The ground-state spin of V₁₀ as a 10-site fragment of the kagome lattice

Sites 1…5, 8 are V³⁺ (s = 1); sites 6, 7, 9, 10 are V⁴⁺ (s = 1/2). H = Σ J Sᵢ·Sⱼ over 13 bonds (model values, cm⁻¹):
J = 100 on 6–9, 7–10
J = 40 on 3–6, 4–6, 6–8, 7–8, 8–9, 8–10
J = 10 on 1–2, 1–3, 2–3, 3–4, 4–5
Without diagonalizing, which total spin from 0 to 8 has the least energy E(S)? M is the total Sᶻ.

Bounds are rounded outwards (lower ones down, upper ones up). Differences and the percentage come from the printed bounds.

Lieb–Mattis fails on the loop 1–2–3–1, with its 3 antiferromagnetic bonds. A best collinear state turns 2, 5, 6, 7 down and frustrates 1–3, 3–4, 8–9, 8–10, for an energy −220 + 2×60 = −100 and |M| = 2. Others tie with it at |M| = 0.

S(A) sums the spins on the sites A, and a ⊗ b → c gives the sizes of two spins and of their sum. In a coupled state Sᵢ acts as gᵢS(A) (projection theorem), with g = 1 at first. Joining A to B adds the energy K times the product S(A)·S(B), where K = Σ J gᵢgⱼ over the bonds between them:
  Align S(5,6) to 3/2: g = 1/3 for s = 1/2 and 2/3 for s = 1.
  S₇ with S₁₀, 1/2 ⊗ 1/2 → 0: product (0 − 0.75 − 0.75)/2 = −0.75, K = 100, energy −75.
  S₈ with S₉, 1 ⊗ 1/2 → 1/2: product (0.75 − 2 − 0.75)/2 = −1, K = 40, energy −40; g scales by (2 − 1)/0.75 = 4/3 and −1/3.
  S₄ with S(5,6), 1 ⊗ 3/2 → 1/2: product (0.75 − 2 − 3.75)/2 = −2.5, K = 10×(2/3) + 40×(1/3) = 20, energy −50; g scales by (2 − 2.5)/0.75 = −2/3 and 5/3.
  S₁ with S₂, 1 ⊗ 1 → 1: product (2 − 2 − 2)/2 = −1, K = 10, energy −10; g scales by 1/2 and 1/2.
  S(1,2) with S(4,5,6), 1 ⊗ 1/2 → 3/2: product (3.75 − 2 − 0.75)/2 = 0.5, K = 0, energy 0; g scales by (2 + 0.5)/3.75 = 2/3 and 1/3.
  S(1,2,4,5,6) with S(8,9), 3/2 ⊗ 1/2 → 1: product (2 − 3.75 − 0.75)/2 = −1.25, K = 40×(5/27)×(4/3) + 100×(−1/3)×(5/27) = 100/27, energy −125/27; g scales by (3.75 − 1.25)/2 = 5/4 and −1/4.
  S(1,2,4,5,6,8,9) with S₃, 1 ⊗ 1 → 0: product (0 − 2 − 2)/2 = −2, K = 2×10×(5/12) + 10×(−5/18) + 40×(25/108) = 400/27, energy −800/27.
So min E ≤ −75 − 40 − 50 − 10 − 125/27 − 800/27 = −5650/27, with S = 0. A matrix-product state certifies E(1) ≤ −220.32. Any sector with a lower bound above that is out.

Split H − 60M into solvable pieces, whose minima add up to a lower bound. M′ is a piece's own M:
  20 S₆·S₉ − 20M′ is least at 1/2 ⊗ 1/2 → 0: 20×(−0.75) − 20×0 = −15
  60 S₇·S₁₀ − 40M′ is least at 1/2 ⊗ 1/2 → 0: 60×(−0.75) − 40×0 = −45
  10 S₄·S(3,5) − 30M′ is least at 1 ⊗ 2 → 2: 10×(−1) − 30×2 = −70
  40 S₆·S(3,4,9) is least at 1/2 ⊗ 5/2 → 2: 40×(−1.75) = −70
  5 S(1,2,3)² − 30M′ is least at spin 2: 5×6 − 30×2 = −30
  20 S(6,8,9)² − 40M′ is least at spin 0: 20×0 − 40×0 = 0
  20 S(7,8,10)² − 20M′ is least at spin 0: 20×0 − 20×0 = 0
Bonds in several pieces get their full J: 2×40 + 20 = 100 on 6–9; 60 + 40 = 100 on 7–10. The pieces' fields total 30 on 1, 2, 4, 5; 2×30 = 60 on 3; 40 + 20 = 60 on 6…10. The field missing on single spins costs at most 4×30×1 = 120. Subtract the squares' s(s+1) terms, 170. The sum is −15 − 45 − 70 − 70 − 30 − 120 − 170 = −520, so at M = S, E(S) ≥ −520 + 60S. That reaches −220.32 at S ≈ 4.99, and excludes S ≥ 5.

A moment bound minimizes ⟨H⟩ requiring only ⟨O†O⟩ ≥ 0 for spin polynomials O of a given degree (at degree 3, scalars and vectors on connected sites), and that S² acts as S(S+1) in the moments used. Optimality adds two facts about a sector's lowest state: ⟨[H, Sᵢ·Sⱼ×Sₖ]⟩ = 0, and ⟨[O, [H, O]]⟩ ≥ 0 for O = Σ c Sᵢ·Sⱼ. Certified bounds on E(S) (costs are for S = 1), with a dash where one wasn't run:
S | multiplets | degree 1 (30 moments, <0.1 s) ≥ | degree 2 (458, 0.3 s) ≥ | + optimality (458, 0.4 s) ≥ | + degree 3 (1037, 1 s) ≥ | trial ≤
0 | 178 | −309.78 | −224.09 | −222.38 | −220.39 | −220.27
1 | 450 | −307.07 | −224.19 | −222.85 | −220.59 | −220.32
2 | 530 | −299.31 | −216.87 | −215.16 | −212.05 | −209.72
3 | 435 | −286.92 | −203.31 | – | – | –
4 | 267 | −269.87 | −183.65 | – | – | –
The spins not listed are already excluded.

Degree 1 removes none; degree 2 removes S = 2, 3 and 4; optimality removes none; degree 3 removes none. E(1) is enclosed to 0.27 cm⁻¹ (0.12% of 220.32). The bounds don't decide between S = 0 and 1. The trial energy for S = 0 is 0.05 cm⁻¹ above that for 1, and E(0) is enclosed to 0.12.

Uncertified mean ⟨Sᶻᵢ⟩ at M = S = 1 in the last relaxation (trial state in brackets): 0.13 (0.13) on {1,2}, −0.11 (−0.12) on {3}, −0.11 (−0.12) on {4}, 0.25 (0.26) on {5}, 0.04 (0.04) on {6}, 0.00 (0.00) on {7,10}, 0.82 (0.83) on {8}, −0.15 (−0.15) on {9}.